Weighted Anderson clusters for the spin-(½, 1, 1) Heisenberg chain with pendant triangles

Each cell n ∈ ℤ has spins aₙ, bₙ and cₙ of lengths ½, 1 and 1 (ħ = 1), and

H = Σₙ [aₙ·aₙ₊₁ − 1.5 (aₙ·bₙ + aₙ·cₙ) + bₙ·cₙ].

Bound the ground-state energy per cell, e, by sharing each coupling among its copies in a finite cluster, equally and then optimally.

Gaps come from the printed, rounded bounds.

If the translates of K add up to H, then e is at least K's lowest level. All bounds are verified and rounded outwards. On the consecutive sites a₁, b₁, c₁, a₂, b₂ (written a₁…b₂), equal shares give

K = a₁·a₂ − (3/4) (a₁·b₁ + a₂·b₂) − (3/2) a₁·c₁ + b₁·c₁.

The sectors of K begin at −2.462 for total spin 0 (4 multiplets), −3.0253 for 1 (9), −2.360 for 2 (8), −1.735 for 3 (4) and −0.25 for 4 (1). So e ≥ −3.026.

The lowest multiplet has ⟨a₁·b₁⟩ = −0.26 and ⟨a₂·b₂⟩ = 0.39. To first order, moving part of a negative coupling to a copy with a lower mean raises the level. Optimizing and rounding gives

K = a₁·a₂ − 1.5 a₁·b₁ − 1.5 a₁·c₁ + b₁·c₁.

The sectors of K begin at −2.25 for total spin 0, −2.75 for 1, −2.25 for 2, −1.5 for 3 and −0.25 for 4. So e ≥ −2.75. These shares leave b₂ out altogether.

Matrix-product states of bond dimension χ give e ≤ −2.076 (χ = 2), −2.301 (χ = 4), −2.432 (χ = 8), −2.442 (χ = 16) and −2.443 (χ = 32 to 48). For 10 of the 16 clusters tried, picked by their results, the table has the lower bound with equal shares, that level's total spin, and the bound with optimized shares. A gap is the distance to −2.443 as a fraction of |e| ≈ 2.443.

cluster | spins | states | equal shares | total spin | gap | optimized | gap | time
a₁…a₂ | 4 | 36 | −2.75 | 0 | 13% | −2.75 | 13% | 0.01 s
c₁…a₃ | 5 | 108 | −2.75 | 1 | 13% | −2.75 | 13% | 0.01 s
a₁…c₂ | 6 | 324 | −2.75 | 0 | 13% | −2.75 | 13% | 0.01 s
a₁…a₃ | 7 | 648 | −2.5 | ½ | 2.3% | −2.5 | 2.3% | 0.02 s
b₁…b₃ | 7 | 972 | −3.053 | 1 | 25% | −2.75001 | 13% | 0.05 s
c₁…c₃ | 7 | 972 | −2.75001 | 1 | 13% | −2.75001 | 13% | 0.01 s
a₁…b₃ | 8 | 1944 | −2.752 | 3/2 | 13% | −2.50001 | 2.3% | 0.1 s
c₁…a₄ | 8 | 1944 | −2.50001 | degenerate | 2.3% | −2.50001 | 2.3% | 0.02 s
a₁…c₃ | 9 | 5832 | −2.50001 | ½ | 2.3% | −2.50001 | 2.3% | 0.06 s
c₁…c₄ | 10 | 17496 | −2.50001 | degenerate | 2.3% | −2.50001 | 2.3% | 0.5 s

So −2.5 ≤ e ≤ −2.443. The lower bound comes from the row a₁…a₃, whose shares are listed below. The cluster b₁…b₃, which cuts a₁·a₂, a₁·b₁, a₁·c₁ on the left and a₃·a₄, a₃·c₃, b₃·c₃ on the right, leaves an optimized gap of 0.30701, which is 5.4 times the 0.057 of a₁…a₃, which cuts a₀·a₁ on the left and a₃·a₄, a₃·b₃, a₃·c₃ on the right. On a₁…b₃ optimizing gains 0.25199. With the rest kept equal, reweighting aₙ·aₙ₊₁ and bₙ·cₙ alone recovers 4% of the unrounded gain; aₙ·bₙ and aₙ·cₙ alone, over 99.9% (separate gains need not add up).

On a₁…a₃, the rounded shares below, listed from left to right, prove e ≥ −2.5. At the optimum, some state of the lowest level gives all copies of a term one mean. The means are uncertified.

term | copies' means at equal shares | new shares | common mean at the optimum | trial state
aₙ·aₙ₊₁ | −0.50, −0.50 | 0.5, 0.5 | −0.500 | −0.443
aₙ·bₙ | 0.00, 0.00 | −0.75, −0.75 | 0.000 | 0.000
aₙ·cₙ | 0.00, 0.00 | −0.75, −0.75 | 0.000 | 0.000
bₙ·cₙ | −2.00, −2.00 | 0.5, 0.5 | −2.000 | −2.000

With coupling J on aₙ·aₙ₊₁ and bₙ·cₙ, the cluster a₁…b₂ has these rounded best shares. The upper bounds use χ ≤ 16.

J | equal-share bound | shares of aₙ·bₙ | e ≥ | e ≤
0.25 | −1.356 | −1.5, 0 | −1.342 | −1.323
0.5 | −1.766 | −1.5, 0 | −1.482 | −1.414
1.5 | −4.336 | −1.5, 0 | −4.125 | −3.663
2 | −5.670 | −1.5, 0 | −5.5 | −4.884